The best order of 8 unequal ions on a ring

8 classical particles move on a circle of radius 1: 1 of kind A (charge q = 1), 3 of kind B (charge q = 2), 1 of kind C (charge q = 3), 2 of kind D (charge q = 4) and 1 of kind E (charge q = 6). A pair at chord distance r adds qq′/r. Find the order in the ground state, and enclose its energy E₀.

Bounds, including the cost of other orders, are rounded outwards (lower ones down, upper ones up), and the closest rival's energy down and its slack up. Percentages come from the printed bounds.

Clusters first. Each pair is best off diametrically opposite, which gives AB 3 × 1, AC 1 × 1.5, AD 2 × 2, AE 1 × 3, BB 3 × 2, BC 3 × 3, BD 6 × 4, BE 3 × 6, CD 2 × 6, CE 1 × 9, DD 1 × 8, DE 2 × 12. So E₀ ≥ 121.5. The sum of a triple's three such pair energies has the minimum (certified as below) ABB 4.569 (×3), ABC 6.228 (×3), ABD 7.859 (×6), ABE 11.073 (×3), ACD 10.611 (×2), ACE 14.895 (×1), ADD 13.321 (×1), ADE 18.665 (×2), BBB 6.928 (×1), BBC 9.206 (×3), BBD 11.437 (×6), BBE 15.816 (×3), BCD 14.893 (×6), BCE 20.409 (×3), BDD 18.276 (×3), BDE 24.912 (×6), CDD 23.051 (×1), CDE 30.938 (×2), DDE 36.823 (×1). Each pair lies in 6 triples, and dividing the total by 6 gives E₀ ≥ 137.79. The 70 clusters of 4, divided by 15, give 150.74. The 56 clusters of 5, divided by 20, give 161.68.

In a fixed cyclic order a pair's angle θ stays between 0 and 2π, and with r = 2 sin(θ/2) its energy has a second derivative of at least (1/8)qq′. Under shifts δ with Σqδ = 0, the pairs' Taylor terms ½ × (1/8)qq′(δ − δ′)² add up to (3/2)Σqδ², as Σq = 24. So trial angles with net torques G (per radian) bound their whole order by E ≥ E_trial − Σ (1/6)G²/q. Take ADBDBCBE at 0, 39.5, 85.5, 131.3, 176.8, 217.6, 259, 313.2 degrees. For each later particle, a row gives the distance, the pair energy and the torque on that particle, each calculated from the angles.
A₁ | 0.676, 5.918618, 8.242 | 1.358, 1.473186, 0.797 | 1.822, 2.195284, 0.497 | 1.999, 1.00039, 0.014 | 1.893, 1.584536, −0.27 | 1.543, 1.295967, −0.534 | 0.794, 7.553861, −8.728
D₂ | 0.781, 10.237219, 12.059 | 1.436, 11.140102, 5.398 | 1.863, 4.294731, 0.839 | 2, 6.000825, 0.05 | 1.882, 4.250002, −0.763 | 1.368, 17.54615, −9.359
B₃ | 0.778, 10.279501, 12.167 | 1.43, 2.796878, 1.367 | 1.828, 3.282635, 0.729 | 1.997, 2.003222, 0.057 | 1.829, 6.560194, −1.45
D₄ | 0.773, 10.343643, 12.333 | 1.368, 8.773075, 4.679 | 1.795, 4.456113, 1.094 | 2, 12.00165, −0.1
B₅ | 0.697, 8.606542, 11.571 | 1.315, 3.042402, 1.744 | 1.857, 6.462134, 1.292
C₆ | 0.707, 8.487167, 11.23 | 1.482, 12.148953, 5.508
B₇ | 0.911, 13.17104, 12.869
particle | G | slack
A₁ | −0.018 | 5.40×10⁻⁵
D₂ | 0.018 | 1.35×10⁻⁵
B₃ | −0.014 | 1.63×10⁻⁵
D₄ | 0.056 | 0.000131
B₅ | −0.054 | 0.000243
C₆ | 0.021 | 2.45×10⁻⁵
B₇ | −0.041 | 0.000140
E₈ | 0.032 | 2.84×10⁻⁵
The rows' pair energies sum to 21.021842 + 53.469029 + 24.92243 + 35.574481 + 18.111078 + 20.63612 + 13.17104. The minimum for ADBDBCBE is therefore in [186.90536, 186.90602].

trial for ADBDBCBE | lower | upper | gap/E₀
equal spacing | 177 | 188 | 5.9%
equilibrium rounded to 5° | 185.3 | 187.1 | 0.96%
equilibrium rounded to 1° | 186.81 | 186.92 | 0.059%
equilibrium rounded to 0.1° | 186.90536 | 186.90602 | 0.00035%
Measured from the final upper bound, the cluster bounds leave 35%, 26%, 19% and 13%.

The closest rival, ACBDBDBE, taken at 0, 34.56, 75.41, 120.87, 166.68, 212.63, 259.28, 314, has the torques 0.002, −0.003, −0.002, 0.003, −0.007, 0.01, −0.005, 6×10⁻⁵, so it can't go below its energy less its slack, 186.90872 − 0.00002 = 186.9087. Certifying all 210 orders (up to rotation and reflection) at their equilibria, in interval arithmetic, took 0.5 s. The table has the lowest 14 and the highest two.
rank | order | spacings, each to the nearest degree | E, at least
1 | ADBDBCBE | 40, 46, 46, 45, 41, 41, 54, 47 | 186.905972
2 | ACBDBDBE | 35, 41, 45, 46, 46, 47, 55, 46 | 186.90871
3 | ACDBDBBE | 35, 52, 46, 46, 45, 36, 54, 46 | 186.9302
4 | ADBCBDBE | 39, 46, 41, 41, 46, 47, 55, 47 | 186.9363
5 | ADBCBEBD | 38, 45, 41, 41, 54, 55, 47, 38 | 186.9380
6 | ABDBDCBE | 29, 45, 46, 46, 52, 42, 54, 45 | 186.9420
7 | ADBCDBBE | 39, 46, 41, 52, 46, 36, 54, 47 | 186.9425
8 | ADCBDBBE | 40, 52, 41, 45, 45, 36, 54, 47 | 186.9493
9 | ADBDCBBE | 40, 46, 46, 52, 41, 36, 54, 47 | 186.9534
10 | ADBBEBCD | 38, 45, 36, 54, 54, 42, 52, 38 | 186.9553
11 | ACBEBDBD | 34, 41, 54, 55, 47, 46, 46, 38 | 186.9613
12 | ABDCBDBE | 29, 46, 52, 41, 46, 47, 55, 45 | 186.9616
13 | ADBBDCBE | 39, 45, 35, 45, 52, 42, 54, 47 | 186.9648
14 | ABDBCDBE | 29, 45, 45, 41, 52, 47, 55, 45 | 186.9666
209 | ABBCDEDB | 27, 34, 40, 52, 67, 67, 45, 27 | 187.808
210 | ABBDEDCB | 27, 34, 45, 67, 67, 52, 40, 27 | 187.818
The first equilibrium's energy is at most 186.905973. So 186.905972 ≤ E₀ ≤ 186.905973, and the ground state is ADBDBCBE. Any inequivalent order costs at least 0.0027 more, about 0.0014% of E₀.